Glauber dynamics of the hard-core gas on the honeycomb lattice with a site on every edge

Every site of the honeycomb lattice with a site on every edge (each corner site has 3 neighbours; each edge site has 2 neighbours) has a particle (●) or none (○). A configuration's weight has a factor 0 per bond with both ends occupied, 1/3 per particle on corner sites and 2/3 per particle on edge sites. At rate 1 each site is redrawn given the rest. Bound the generator's least nonzero decay rate Δ, for all large periodic systems whose sides are multiples of 6 cells.

All bounds and ranges are rounded outwards (lower limits down, upper ones up). The percentage width comes from the printed bounds.

Dobrushin's bound. A one-site difference between two coupled copies heals at rate 1. It spreads to a neighbour no faster than its influence, the total variation by which it changes that neighbour's law. So Δ ≥ 1 − Σ influence. Throughout, outside neighbours are treated as independent, even if shared or adjacent, which only adds cases. A site's law, as one neighbour (the partner) changes, with one row for each value of its odds:
other neighbours | odds ●:○ without the partner | P(●) if the partner is ●, ○ | influence
corner site:
●● | 0:1 | 0, 0 | 0
○○ | 1:3 | 0, 1/4 | 1/4
edge site:
● | 0:1 | 0, 0 | 0
○ | 2:3 | 0, 2/5 | 2/5
Here weighting corner and edge sites 11:7 multiplies each term by the neighbour's weight over the site's, and 1 − max((21/11)·2/5, (22/7)·1/4) gives Δ ≥ 3/14.

Pairs. Minus the generator is a sum H of projectors hₓ = 1 − (conditional average over site x), which commute unless adjacent, so H² ≥ H + Σ{h,h′} over bonds. Also {h,h′} ≥ −c(th + h′/t) for any t > 0, with c the two sites' maximal correlation given the rest. The largest distinct values:
their odds without each other | joint weights | c²
1:3, 2:3 | [[0,1], [2,3]] | 2²/(1·5·2·4) = 1/10
So c ≤ 0.3163. Then weighting corner and edge sites 11:9 multiplies each term by the neighbour's weight over the site's, and 1 − max((27/11)·0.3163, (22/9)·0.3163) gives Δ ≥ 0.223.

Clusters. A semidefinite program shares the products in H² among the bonds and the connected sets of k sites, so that each set's Σb{h,h′} + Σah is ≥ 0 for every boundary. Then Δ ≥ 1 − Σa, summed over the sets that contain a site.
k | shapes | boundary cases | Δ ≥ (each a constant) | Δ ≥ (each a depends on the neighbours) | unknowns in the latter | seconds
2 | 1 | 3 | 0.225 | 0.225 | 2 | 0.01
3 | 2 | 11 | 0.373 | 0.373 | 10 | 0.01
4 | 2 | 15 | 0.463 | 0.463 | 16 | 0.03
5 | 3 | 25 | 0.474 | 0.474 | 31 | 0.07
Without the positive products of non-neighbours, k = 5 gives 0.295.

Upper bound. Δ ≤ ⟨H²⟩/⟨H⟩ for any test function. Take Σεₓuₓ, with u = 1, 0 on ●, ○ and ε alternating in sign, of size 2:1 on corner and edge sites. With dₓ = hₓuₓ, the ratio is 1 + 2Σ_bonds Re(ε*ε′)⟨dd′⟩/Σ_sites |ε|²⟨d²⟩. Each average lies between its extremes over all boundary conditions of a surrounding patch:
patch | ⟨d²⟩ corner | ⟨d²⟩ edge | ⟨dd′⟩ | Δ ≤
5 sites (0.01 s) | 0.05 to 0.137 | 0.163 to 0.224 | 0.0166 to 0.0501 | 0.775
10 sites (0.02 s) | 0.0524 to 0.0675 | 0.193 to 0.209 | 0.0176 to 0.0228 | 0.639
14 sites (0.03 s) | 0.0569 to 0.0657 | 0.201 to 0.208 | 0.0192 to 0.0228 | 0.600
20 sites (0.7 s) | 0.0569 to 0.0584 | 0.202 to 0.206 | 0.0199 to 0.0221 | 0.560
Per cell, the last is 1 + (−24·0.0199)/(8·0.0584 + 3·0.206). So 0.474 ≤ Δ ≤ 0.560, a width of 15% of the upper bound.